How many s, p, d, f and g electrons does Eu¹⁴⁺ have?

Eu¹⁴⁺ (indium-like europium) has 49 electrons and a fixed nucleus, with H = Σᵢ(−½∇ᵢ² − 63/rᵢ) + W (continuum, nonrelativistic, atomic units), where W sums 1/rᵢⱼ over 1176 pairs. Let n count the electrons with orbital angular momentum l. Bound ⟨n⟩ in an exact ground state, of energy E.

Bounds are rounded outwards (lower ones down, upper ones up). The gap and percentages come from the printed numbers.

The Hartree–Fock determinant [Kr] 4d¹⁰ 4f³ ⁴I° gives E ≤ −10365. So for any number t, a lower bound L on H + tn gives, in the ground state, t⟨n⟩ ≥ L − E ≥ L + 10365. Smearing the 49 electrons to Gaussians of width s lowers their repulsion, and their difference from a screening charge (charges q shaped like exp(−r²/a²)) has a positive Coulomb energy. Dropping that square gives Onsager's inequality W ≥ Σᵢu(rᵢ) − D, with u(r) = maxₛ[Σq erf(r/√(a² + s²))/r − 1/(√(2π)s)] and D = ΣΣqq′/√(π(a² + a′²)). That leaves independent electrons, whose lowest levels we add up. At t = 0, (q, a) = (1.7, 0.023), (6.1, 0.068), (16.3, 0.18), (24.6, 0.51) gives D ≤ 3507.20 (the unrounded sum of self-energies near 50.1, 218, 589, 473 and cross terms near 163, 172, 92.4, 583, 329, 837). At a few radii, with one term for each Gaussian and the smeared electron's self-energy last, adding the terms as rounded:

r | best s | u(r) | screened charge 63 − ru
0.01 | 0.016 | 66 + 98 + 102 + 54 − 25 = 295 | 60.1
0.02 | 0.018 | 57 + 95 + 101 + 54 − 22 = 285 | 57.3
0.05 | 0.027 | 32.4 + 81.3 + 98.6 + 54.2 − 14.8 = 251.7 | 50.4
0.1 | 0.042 | 16.9 + 56.3 + 90.6 + 53.6 − 9.5 = 207.9 | 42.2
0.2 | 0.070 | 8.5 + 30.4 + 69.8 + 51.3 − 5.7 = 154.3 | 32.1
0.5 | 0.16 | 3.40 + 12.20 + 32.49 + 40.06 − 2.49 = 85.66 | 20.2
1 | 0.35 | 1.70 + 6.10 + 16.29 + 24.05 − 1.14 = 47.00 | 16.0

Lower bounds on the filled levels of −½∇² − 63/r + u are 1s² −1704.17, 2s² −283.11, 2p⁶ −270.91, 3s² −71.90, 3p⁶ −66.29, 3d¹⁰ −55.59, 4s² −22.97, 4p⁶ −20.70, 4d¹⁰ −16.55, 4f³ −11.31, so E ≥ −7067.03 − 3507.20 ≥ −10575. That gap, 210 or 2.0% of the upper bound's size, gets divided by t, so t can't be small, while a large t distorts the atom.

The term tn shifts every level of one l by t, so t > 0 bounds the count from below and t < 0 from above. Each time the screening is refitted and the levels are refilled. An l that the determinant leaves empty is only lowered. The table has the best t tried from a round series, and, if that gives information, a smaller and a larger one.

l | t | L | count
s | 100 | −10029 | ≥ 3.3
s | 200 | −9629 | ≥ 3.6
s | 500 | −8870 | ≥ 2.9
s | −15 | −10736 | ≤ 24.8
s | −30 | −11003 | ≤ 21.3
s | −70 | −12053 | ≤ 24.2
p | 20 | −10278 | ≥ 4.3
p | 50 | −9918 | ≥ 8.9
p | 100 | −9572 | ≥ 7.9
p | −20 | −11057 | ≤ 34.6
p | −50 | −12032 | ≤ 33.4
p | −100 | −13885 | ≤ 35.2
d | 20 | −10322 | ≥ 2.1
d | 50 | −10030 | ≥ 6.7
d | 100 | −9979 | ≥ 3.8
d | −30 | −11366 | ≤ 33.4
d | −70 | −12608 | ≤ 32.1
d | −150 | −15670 | ≤ 35.4
f | 10000 | −10570 | ≥ −0.1 (no information)
f | −20 | −10817 | ≤ 22.6
f | −50 | −11447 | ≤ 21.7
f | −100 | −12932 | ≤ 25.7
g | −10 | −10584 | ≤ 21.9
g | −20 | −10665 | ≤ 15.0
g | −50 | −11267 | ≤ 18.1

With the s levels raised by 200, (q, a) = (1.8, 0.024), (5.6, 0.068), (15.1, 0.17), (26.4, 0.51) gives D ≤ 3441.59 and, per electron, the lower bounds 1s² −1507.84, 2p⁶ −273.74, 2s² −85.79, 3p⁶ −67.93, 3d¹⁰ −57.38, 4p⁶ −21.00, 4d¹⁰ −16.85, 4f⁷ −11.58, so H + tn ≥ −6186.64 − 3441.59 ≥ −9629. Compared with t = 0, the filling has 4 more in 4f, with 2 fewer in 3s and 2 fewer in 4s. Hence the s count is ≥ (−9629 + 10365)/200 ≥ 3.6.

With the p levels raised by 50, (q, a) = (1.8, 0.024), (6.4, 0.072), (17.1, 0.19), (23.6, 0.53) gives D ≤ 3492.20 and, per electron, the lower bounds 1s² −1706.84, 2s² −283.93, 2p⁶ −221.97, 3s² −71.99, 3d¹⁰ −55.70, 4s² −22.97, 4d¹⁰ −16.54, 3p⁶ −16.41, 4f⁹ −11.26, so H + tn ≥ −6425.48 − 3492.20 ≥ −9918. Compared with t = 0, the filling has 6 more in 4f, with 6 fewer in 4p. Hence the p count is ≥ (−9918 + 10365)/50 ≥ 8.9.

With the d levels lowered by 70, (q, a) = (1.9, 0.024), (8.5, 0.081), (19.5, 0.23), (18.3, 0.85) gives D ≤ 3105.06 and, per electron, the lower bounds 1s² −1716.71, 2s² −294.24, 2p⁶ −282.22, 3d¹⁰ −135.71, 4d¹⁰ −93.04, 3s² −81.64, 5d¹⁰ −80.31, 3p⁶ −76.16, 6d −75.94, so H + tn ≥ −9502.00 − 3105.06 ≥ −12608. Compared with t = 0, the filling has 10 more in 5d and 1 more in 6d, with 2 fewer in 4s, 6 fewer in 4p and 3 fewer in 4f. Hence the d count is ≤ (−12608 + 10365)/(−70) ≤ 32.1.

Taking the best rows, and that each count lies between 0 and 49:

l | determinant | certified
s | 2 + 2 + 2 + 2 | 3.6 to 21.3
p | 6 + 6 + 6 | 8.9 to 33.4
d | 10 + 10 | 6.7 to 32.1
f | 3 | 0.0 to 21.7
g | 0 | 0.0 to 15.0

The lower bounds account for 19.2 of the 49 electrons, or 39%. The table shows a positive mean count for s, p and d, and leaves that open for f and g.